Positive kernels for the spin-1 chain with XX couplings (1/r)(3/4)^(r − 1)

Each site n ∈ ℤ has a spin Sₙ of length 1 (ħ = 1), and

H = Σₙ Σᵣ J(r) (SˣₙSˣₙ₊ᵣ + SʸₙSʸₙ₊ᵣ),

with J(r) = (1/r)(3/4)^(r − 1) for every r ≥ 1. Bound the ground-state energy per site, e, with no cut-off on the range.

Bounds are rounded outwards (lower ones down, upper ones up), and each term of a lower bound is rounded down. Gaps and percentages come from the printed numbers.

For a block of ℓ adjacent spins with total spin T, let Q(ℓ) = (Tˣ)² + (Tʸ)² ≥ 0. Summed over positions, it holds each pair at distance r < ℓ with weight 2(ℓ − r), and each [(Sˣₙ)² + (Sʸₙ)²] with weight ℓ. Since J = 1, 3/8, 3/16, 27/256, 81/1280, 81/2048, … is convex, the numbers a(ℓ) = [J(ℓ − 1) − 2J(ℓ) + J(ℓ + 1)]/2 are positive: a(4) = 51/2560, a(5) ≈ 0.00923, a(6) ≈ 0.00480, a(7) ≈ 0.00269, …. Per site, the sum of a(ℓ)Q(ℓ) over ℓ ≥ 4 is ½G(0) [(Sˣₙ)² + (Sʸₙ)²] + Σᵣ G(r) [SˣₙSˣₙ₊ᵣ + SʸₙSʸₙ₊ᵣ], where G equals J for r ≥ 3 and continues inwards along a straight line, G(2) = 69/256, G(1) = 45/128 and G(0) = 111/256. G is called a positive kernel because this operator is nonnegative.

Taking that operator out of H leaves J − G = 83/128 at r = 1 and 27/256 at r = 2, and the self-energy −(111/512) [(Sˣₙ)² + (Sʸₙ)²]. This is the sum of the translates of

K = (83/256) (Sˣ₁Sˣ₂ + Sʸ₁Sʸ₂ + Sˣ₂Sˣ₃ + Sʸ₂Sʸ₃) + (27/256) (Sˣ₁Sˣ₃ + Sʸ₁Sʸ₃) − (37/512) [(Sˣ₁)² + (Sʸ₁)² + (Sˣ₂)² + (Sʸ₂)² + (Sˣ₃)² + (Sʸ₃)²],

and so at least K's lowest level per site. The sectors of K begin at −1.022301 for total Sᶻ = 0 (7 states), −0.956 for ±1 (6), −0.698 for ±2 (3) and −111/512 ≈ −0.217 for ±3 (1). So e ≥ −1.0224.

A matrix-product state of bond dimension 24, with blocks of over 49 spins bounded piecewise by Cauchy–Schwarz, gives e ≤ −0.887. It has ⟨Q(4)⟩ = 1.24, ⟨Q(5)⟩ = 1.94, ⟨Q(6)⟩ = 1.61, ⟨Q(7)⟩ = 2.21 and ⟨Q(12)⟩ = 2.64. Its Σ a(ℓ)⟨Q(ℓ)⟩ over 4 ≤ ℓ ≤ 49 is 0.067, which is 49% of the gap from −0.887 down to −1.0224.

Using only blocks with ℓ ≥ 6 gives G(0), …, G(4) ≈ 0.1819, 0.1582, 0.1345, 0.1107, 0.0870, so J − G ≈ 0.8418, 0.2405, 0.0768, 0.0185. Sharing each remaining term unevenly among its copies on five spins gives

K = 0.215 (Sˣ₁Sˣ₂ + Sʸ₁Sʸ₂) + 0.2059 (Sˣ₂Sˣ₃ + Sʸ₂Sʸ₃) + 0.2059 (Sˣ₃Sˣ₄ + Sʸ₃Sʸ₄) + 0.215 (Sˣ₄Sˣ₅ + Sʸ₄Sʸ₅) + 0.135 (Sˣ₁Sˣ₃ + Sʸ₁Sʸ₃) − 0.0295 (Sˣ₂Sˣ₄ + Sʸ₂Sʸ₄) + 0.135 (Sˣ₃Sˣ₅ + Sʸ₃Sʸ₅) + 0.0384 (Sˣ₁Sˣ₄ + Sʸ₁Sʸ₄) + 0.0384 (Sˣ₂Sˣ₅ + Sʸ₂Sʸ₅) + 0.0185 (Sˣ₁Sˣ₅ + Sʸ₁Sʸ₅) + 0.04 [(Sˣ₁)² + (Sʸ₁)²] − 0.13 [(Sˣ₂)² + (Sʸ₂)²] + 0.089 [(Sˣ₃)² + (Sʸ₃)²] − 0.13 [(Sˣ₄)² + (Sʸ₄)²] + 0.04 [(Sˣ₅)² + (Sʸ₅)²].

The lowest sectors of K begin at −0.92954 for total Sᶻ = 0, −0.928 for ±1, −0.885 for ±2 and −0.759 for ±3. So e ≥ −0.9296 − 0.0003 (rounding of the couplings) = −0.9299.

Below, couplings that fit in a cluster are bounded by minimizing over density matrices with equal left and right marginals. The longer ones are each set to their least value, about −1.414 J(r), or absorbed in a kernel that equals J at those distances. It is the straight line, or an optimized one that may hold any squares of weighted sums of 25 adjacent spins. A gap is the distance to −0.887 as a fraction of |e| ≈ 0.887.

spins | ΣJ beyond the cluster | bond by bond | gap | straight line | gap | optimized | gap | its time
3 | 0.47 | −1.587 | 79% | −0.999 | 13% | −0.963 | 8.6% | 0.07 s
4 | 0.29 | −1.427 | 61% | −0.971 | 9.5% | −0.951 | 7.2% | 0.1 s
5 | 0.18 | −1.151 | 30% | −0.929 | 4.7% | −0.917 | 3.4% | 0.4 s

Altogether −0.917 ≤ e ≤ −0.887. The lower bound comes from the table's optimized entry for five spins, by a separate certificate that is not printed. On five spins the optimized kernel leaves a gap of 0.030, 8.8 times smaller than the 0.264 from bounding far bonds one by one. The kernels there, and the uncertified means of SˣₙSˣₙ₊ᵣ + SʸₙSʸₙ₊ᵣ, are:

r | J | straight-line G | optimized G | mean with the optimized G | in the trial state
0 | – | 0.182 | 0.122 | – | –
1 | 1.0 | 0.158 | 0.101 | −1.132 | −1.096
2 | 0.38 | 0.134 | 0.083 | 0.888 | 0.782
3 | 0.19 | 0.111 | 0.073 | −0.873 | −0.663
4 | 0.11 | 0.087 | 0.069 | 0.977 | 0.575